An infinite zigzag chain of As, with a cell of 7.6 bohr and model ions

The chain runs along x with period a = 7.6 bohr, and each cell holds As at (0, 1.2, 0), (1/2, −1.2, 0), given as (x/a, y, z) with y and z in bohr. The atoms are clamped model ions, with Z = 5, r_c = 0.9 for As. They repel as point charges, and attract an electron by −Z[erf(2r/r_c + 2) + erf(2r/r_c − 2)]/2r. Electrons, N = 10 per cell, move in all of three-dimensional space with kinetic energy p²/2 and repulsion 1/r (atomic units). Bound the ground-state energy per cell, e, in the limit of long periodic supercells.

Bounds are rounded outwards (lower ones down, upper ones up). Gaps and percentages come from the printed numbers.

From below. Replace the repulsion by erf(r/s)/r with s = 1.7, which is smaller and has a positive Fourier transform. Its energy then lies above its tangent at any reference charge (Onsager). Neutralize each ion by Gaussian clouds ∝ exp(−r²/w²), with the charges 5 (w = 1.9). The electrons become independent, and a cloud of charge q adds q erf(r/√(w² + s²))/r to its ion's potential, which makes it short-ranged:

r | 0.5 | 1 | 2 | 3 | 5
As | 1.1 | −1.0 | −0.67 | −0.16 | −0.0055

The constants per cell are −N/(s√π) = −3.319 for the electrons' self-energy, −8.872 for the clouds', and 0.512 from the leftover repulsions Σqq′ erfc(d/√(w² + w′² + s²))/d between sites at distance d. They come from these pairs, at unrounded d:

pair | d | number per cell | energy
As–As | 4.494 | 2 | 0.507
As–As | 7.600 | 2 | 0.005
others | – | – | 9×10⁻⁷

Neumann walls can only lower the levels, so cut space at a centred tube of cross-section 13 × 10. Outside it the potential exceeds −0.012, so nothing there lies below the Fermi level, −0.0985. Each screened ion's potential is negative from the walls on, so adding its mirror images lowers the potential inside and makes it periodic. Those bands are certified with 2695 cosine and plane waves, where a Schur complement for the others costs 0.0034, and on 16 k-points, where concavity in k costs 0.0033. With both allowances they sum to at least −3.055, and the occupied ones, with all but the farthest waves' part of that complement, are:

band | parity | near k = 0 | sampled range | electrons | energy
1 | even in z | −0.597 | −0.597 to −0.531 | 2 | −1.144
2 | even in z | −0.381 | −0.513 to −0.381 | 2 | −0.883
3 | even in z | −0.253 | −0.253 to −0.193 | 2 | −0.461
4 | even in z | −0.109 | −0.177 to −0.098 | 2 | −0.259
5 | odd in z | −0.176 | −0.176 to −0.113 | 2 | −0.304
The energies total −3.051. Concavity, the farthest waves and rounding take off another 0.004.

From above. Take Bloch orbitals that vanish on the walls (2303 waves, periodic parts frozen around each of 6 k-points). Confining the electric field to the tube can only raise its energy (Thomson), which bounds the electrostatics by an Ewald sum over mirror images, whose cores only repel. The freezing damps exchange at separation r by no more than a factor 1 − (r/25)², and what lies beyond is negative and dropped.

trial state | kinetic | ions and Hartree ≤ | exchange ≤ | e ≤ | time
unpolarized | 4.158 | −13.632 | −2.653 | −12.12 | 3 s

The lower bound depends on the clouds as follows, each with its own s. The sums list the three constants in the order above, and gaps are relative to the trial state's exchange energy.

clouds | s | constants + bands | e ≥ | gap to −12.12, over 2.653 | time
points (w = 0) | 2.5 | −2.257 − 11.284 + 0.123 − 2.775 | −16.20 | 154% | 6 s
5 (w = 1.9) | 1.7 | −3.319 − 8.872 + 0.512 − 3.055 | −14.74 | 99% | 6 s

At fixed clouds, s trades two losses, measured here in the best trial state: the dropped repulsion erfc(r/s)/r, mirror images included, and the energy of the density's fluctuations about its mean.

s | dropped repulsion | fluctuations | constants + bands | e ≥
0.77 | 0.234 | 4.88 | −7.327 − 10.092 + 0.256 − 0.750 | −17.92
1.2 | 0.574 | 2.47 | −4.702 − 9.586 + 0.344 − 1.451 | −15.40
1.7 | 1.15 | 1.35 | −3.319 − 8.872 + 0.512 − 3.055 | −14.74
2.1 | 1.71 | 0.912 | −2.687 − 8.272 + 0.704 − 4.683 | −14.94
2.5 | 2.35 | 0.649 | −2.257 − 7.686 + 0.949 − 6.455 | −15.45

The walls can also be moved in. The spreads are the electrons' uncertified rms y and z.

tube | potential outside ≥ | e ≥ (Neumann) | spread | e ≤ (Dirichlet) | spread
9 × 6 | −0.33 | −15.76 | some at the floor | −11.44 | 1.72, 1.08
11 × 8 | −0.067 | −14.81 | 1.82, 1.42 | −11.96 | 1.75, 1.27
13 × 10 | −0.012 | −14.74 | 1.83, 1.39 | −12.12 | 1.87, 1.34

So −14.74 ≤ e ≤ −12.12, a gap of 0.262 per electron. Per cell it is 99% of the trial exchange energy and 22% of the upper bound's size. Narrowing the tube to 9 × 6 costs 1.02 below and 0.68 above, and there the proved floor outside, which is not sharp, limits the Fermi level. At s = 1.7 the two losses make up 43.9% and 51.5% of the gap, and the band sum's allowances 0.3%, which leaves 4.3% for the rest.